Klein–Gordon levels of a spinless particle in a Woods–Saxon well, from both sides

In the continuum in three dimensions (ħ = c = 1, unit mass), (E − V)²ψ = (1 − ∇²)ψ with V = −0.3/(1 + e^(r − 10)). Bound the lowest positive E for ℓ = 0, ℓ = 1 and ℓ = 2. Errors are relative to the binding energy 1 − E.

Bounds are rounded outwards (lower ones down, upper ones up). Errors come from the printed numbers.

In each sector, and for any φ(r), completing a square gives 1 − ∇² ≥ M = 1 + φ′ + (2ℓ + 2)φ/r − φ². A solution needs (E − V)² ≥ M somewhere, and V ≤ 0, so E ≥ inf L with L = V + √M. From above, a trial energy E < 1 is at or above the level once ⟨(E − V)²⟩ ≥ 1 + ⟨p²⟩ in some state, so any reduced radial function u gives E ≤ ⟨V⟩ + √(1 + ⟨p²⟩ − ⟨V²⟩ + ⟨V⟩²). From a simple start, and with coefficients from convex optimization, each step adds the term that does best and can be rounded and proved in interval arithmetic, with near ties going to the shorter formula. A few of the others, picked by rank, are compared with it, using unrounded and uncertified optima. The tables give L at a few radii, the lower bound's error, and the time to round and prove it. Errors are measured from the middle of a validated node count's interval.

Take ℓ = 0.
1. With φ = 0.2, M = 0.4/r + 0.96 and L ≥ 0.718, tightest at r ≈ 6.0.
2. Adding r/√(400 + r²) removes 49% of the error. That gain would be 90% as large with r/(400 + r²) and 26% with r/(2 + r). The constant drops out. With φ = 0.68r/√(400 + r²), M = 1 + 2.04/√(400 + r²) − 0.4624r²/(400 + r²) − 0.68r²/(400 + r²)^(3/2) and L ≥ 0.733, tightest at r ≈ 6.3 and ∞.
A node count gives 0.74835 < E < 0.74836.
step | L(1) | L(3.1) | L(5.1) | L(7.3) | L(10) | error | time
1 | 0.866 | 0.744 | 0.721 | 0.726 | 0.850 | 12% | 40 ms
2 | 0.749 | 0.744 | 0.736 | 0.738 | 0.846 | 6.1% | 0.1 s
u = r e^(−0.29r) has ⟨p²⟩ = 0.0841, ⟨V⟩ ≈ −0.2727 and ⟨V²⟩ ≈ 0.0787, so the root is about 1.0391 and E ≤ 0.767 (7.4%). u = r e^(−0.0244r²) has ⟨p²⟩ ≈ 0.07320, ⟨V⟩ ≈ −0.28579 and ⟨V²⟩ ≈ 0.08298, so the root is about 1.03532 and E ≤ 0.7496 (0.49%).

Take ℓ = 1.
1. With φ = 0.3, M = 1.2/r + 0.91 and L ≥ 0.754, tightest at r ≈ 6.9.
2. Adding r/(400 + r²) removes 41% of the error. That gain would be 94% as large with r e^(−0.5r). The constant drops out. With φ = 21r/(400 + r²), M = 1 + 105/(400 + r²) − 483r²/(400 + r²)² and L ≥ 0.77, tightest at r ≈ 7.2.
3. Adding r/(100 + r²) removes 34% of the error. That gain would be 93% as large with r/√(25 + r²). With φ = 37r/(400 + r²) − 6r/(100 + r²), M = 1 − 30/(100 + r²) + 185/(400 + r²) − 24r²/(100 + r²)² + 444r²/((100 + r²)(400 + r²)) − 1443r²/(400 + r²)² and L ≥ 0.778, tightest at r ≈ 0 and 6.8.
A node count gives 0.79321 < E < 0.79322.
step | L(2) | L(4.4) | L(6.3) | L(8.3) | L(10) | error | time
1 | 0.929 | 0.789 | 0.756 | 0.773 | 0.865 | 19% | 40 ms
2 | 0.817 | 0.795 | 0.775 | 0.782 | 0.858 | 11% | 60 ms
3 | 0.781 | 0.783 | 0.779 | 0.792 | 0.863 | 7.4% | 0.1 s
u = r² e^(−0.39r) has ⟨p²⟩ = 0.1521, ⟨V⟩ ≈ −0.2576 and ⟨V²⟩ ≈ 0.0723, so the root is about 1.0706 and E ≤ 0.813 (9.6%). u = r² e^(−0.0284r²) has ⟨p²⟩ ≈ 0.14200, ⟨V⟩ ≈ −0.27299 and ⟨V²⟩ ≈ 0.07695, so the root is about 1.06751 and E ≤ 0.7946 (0.67%).

Take ℓ = 2.
1. With φ = 0.4, M = 2.4/r + 0.84 and L ≥ 0.799, tightest at r ≈ 7.4.
2. Adding r/(400 + r²) removes 41% of the error. That gain would be 88% as large with r e^(−0.5r). The constant drops out. With φ = 26r/(400 + r²), M = 1 + 182/(400 + r²) − 728r²/(400 + r²)² and L ≥ 0.818, tightest at r ≈ 7.7.
A node count gives 0.84488 < E < 0.84489.
step | L(3) | L(5.3) | L(7.1) | L(8.9) | L(10) | error | time
1 | 0.981 | 0.840 | 0.801 | 0.828 | 0.889 | 30% | 40 ms
2 | 0.886 | 0.849 | 0.822 | 0.837 | 0.886 | 17% | 70 ms
u = r³ e^(−0.47r) has ⟨p²⟩ = 0.2209, ⟨V⟩ ≈ −0.2373 and ⟨V²⟩ ≈ 0.0642, so the root is about 1.1014 and E ≤ 0.865 (13%). u = r³ e^(−0.0317r²) has ⟨p²⟩ ≈ 0.22190, ⟨V⟩ ≈ −0.25767 and ⟨V²⟩ ≈ 0.07007, so the root is about 1.10373 and E ≤ 0.8461 (0.78%).

Without the node counts, the best bounds above put the steps from one of these levels to the next between 0.028 and 0.062, and between 0.023 and 0.069.